Ground state of 14 particles with the Yukawa repulsion exp(−r)/r on a sphere under gravity

14 identical classical particles lie on the sphere ρ² + z² = 1, each with the energy U = 2(1 + z) (ρ is the distance from the z axis). Each of the 91 pairs adds v = exp(−r)/r, with r the straight-line distance. Enclose the lowest energy E₀ over all configurations.

Bounds are rounded outwards (lower ones down, upper ones up). Gaps come from the printed bounds.

The tangent in r² at r = 1.47 gives v ≥ 0.34958 − 0.089393r² (rounded outwards). All points lie in a ball of squared radius 1, so Σ_pairs r² ≤ 196, while U ≥ 0, and E₀ ≥ 14.2.

The best of 600 numerical descents (point group C2v), with its particles grouped by place on the meridian, and with distances and energies from the unrounded positions:
particles | ρ | z | azimuths φ (°) | nearest r | ΣU | Σv within
6 | 0.97 to 1 | 0.08 to 0.24 | 0 63 117 180 243 297 | 0.82 to 0.91 | 13.65510 | 3.10816
4 | 0.851 | −0.526 | 30 150 210 330 | 0.725 | 3.79544 | 1.53008
2 | 0.71 | −0.705 | 90 270 | 0.81 | 1.18130 | 0.17049
2 | 0.326 | −0.946 | 0 180 | 0.651 | 0.21795 | 0.80077
Pairs between rows add 5.85249 (1 with 2), 2.62824 (1 with 3), 1.85707 (1 with 4), 2.94606 (2 with 3), 3.63889 (2 with 4), 2.16296 (3 with 4). The total, verified and rounded up, gives E₀ ≤ 43.545.

Let K(x, x′) = Σ_m K_m(s, s′) cos m(φ − φ′), s being the place on the meridian. If each K_m is a positive semidefinite form in a few functions of s, then Σ_ij K, with i = j included, is a sum of squares. Subtracting it and sharing the one-body terms among the pairs gives E₀ ≥ 91 min [v − 2K(x, x′) + W(x) + W(x′)] with W = [U − K(x, x)]/13. With functions adapted to the trial configuration above, a semidefinite program picks K at sampled positions, and the minimum is then bounded rigorously on small cells that cover all positions. Its dual, the relaxed optimum, is a pair distribution that no configuration need have. The table gives its (uncertified) particle count and mean z in zones cut midway between the rows above. Gaps are relative to 14a|v′(a)| = 13.9, with a = 0.810 the median nearest distance.
functions for m = 0, 1, … | relaxed optimum | lower bound | gap | seconds
4 2 1 | 2.83 at 0.37, 4.02 at −0.52, 6.81 at −0.66, 0.34 at −0.91 | 38.82 | 34% | 3.9
5 3 2 1 | 4.62 at 0.12, 4.07 at −0.37, 3.56 at −0.76, 1.75 at −0.91 | 41.62 | 14% | 4.2
7 5 4 2 2 1 | 6.06 at 0.11, 1.49 at −0.43, 5.17 at −0.7, 1.28 at −0.96 | 42.957 | 4.2% | 4.8
10 7 6 5 4 3 2 2 1 | 5.7 at 0.16, 4.48 at −0.5, 1.3 at −0.69, 2.52 at −0.92 | 43.464 | 0.58% | 6.8
13 10 9 8 7 6 5 4 3 3 2 1 | 5.71 at 0.16, 4.38 at −0.49, 1.89 at −0.73, 2.02 at −0.93 | 43.480 | 0.47% | 8.7

A harmonic costs nothing on a thin ring where its own sum vanishes. On the trial's largest row, the unrounded angles give Σ_ij cos m(φ − φ′) = 0, 0.16, 0, 0.8, 0, 32.91, 0, 1.92, 0, 5.46, 0 for m = 1 to 11. Of the best kernel's gap of 0.065 (with shares from unrounded values), 32% is the trial's Σ_ij K, led by m = 2 (17%), m = 0 (8%) and m = 4 (5%). Passing from sampled positions to whole cells loses 25%, and the rest is pairs above the minimum.

The number n of particles with z > cos(9π/16) ≈ −0.195 is 6 in the trial and 5.67 in the best kernel's relaxed optimum. Adding up the table's zones by their means would give 5.71, but the cut runs through a zone. Once n is fixed, pairs with two, one or no particles there can have separate minima. For n = 6 a new kernel gives 15 × 0.47801 + 48 × 0.477897 + 28 × 0.477735 ≥ 43.485. One more kernel is made for n = 0 to 5 together and one for n = 7 to 14 together (27 s in all), and each n takes the best bound from any kernel, the earlier ones included:
n | E, at least
0 to 1 | 43.484
2 to 4 | 43.485
5 to 6 | 43.486
7 | 43.493
8 | 43.521
9 to 14 | 43.547
Bounds above 43.545 rule out all but n = 0 to 8 for a ground state. In all, 43.484 ≤ E₀ ≤ 43.545, a gap of 0.44% against the tangent's 211%.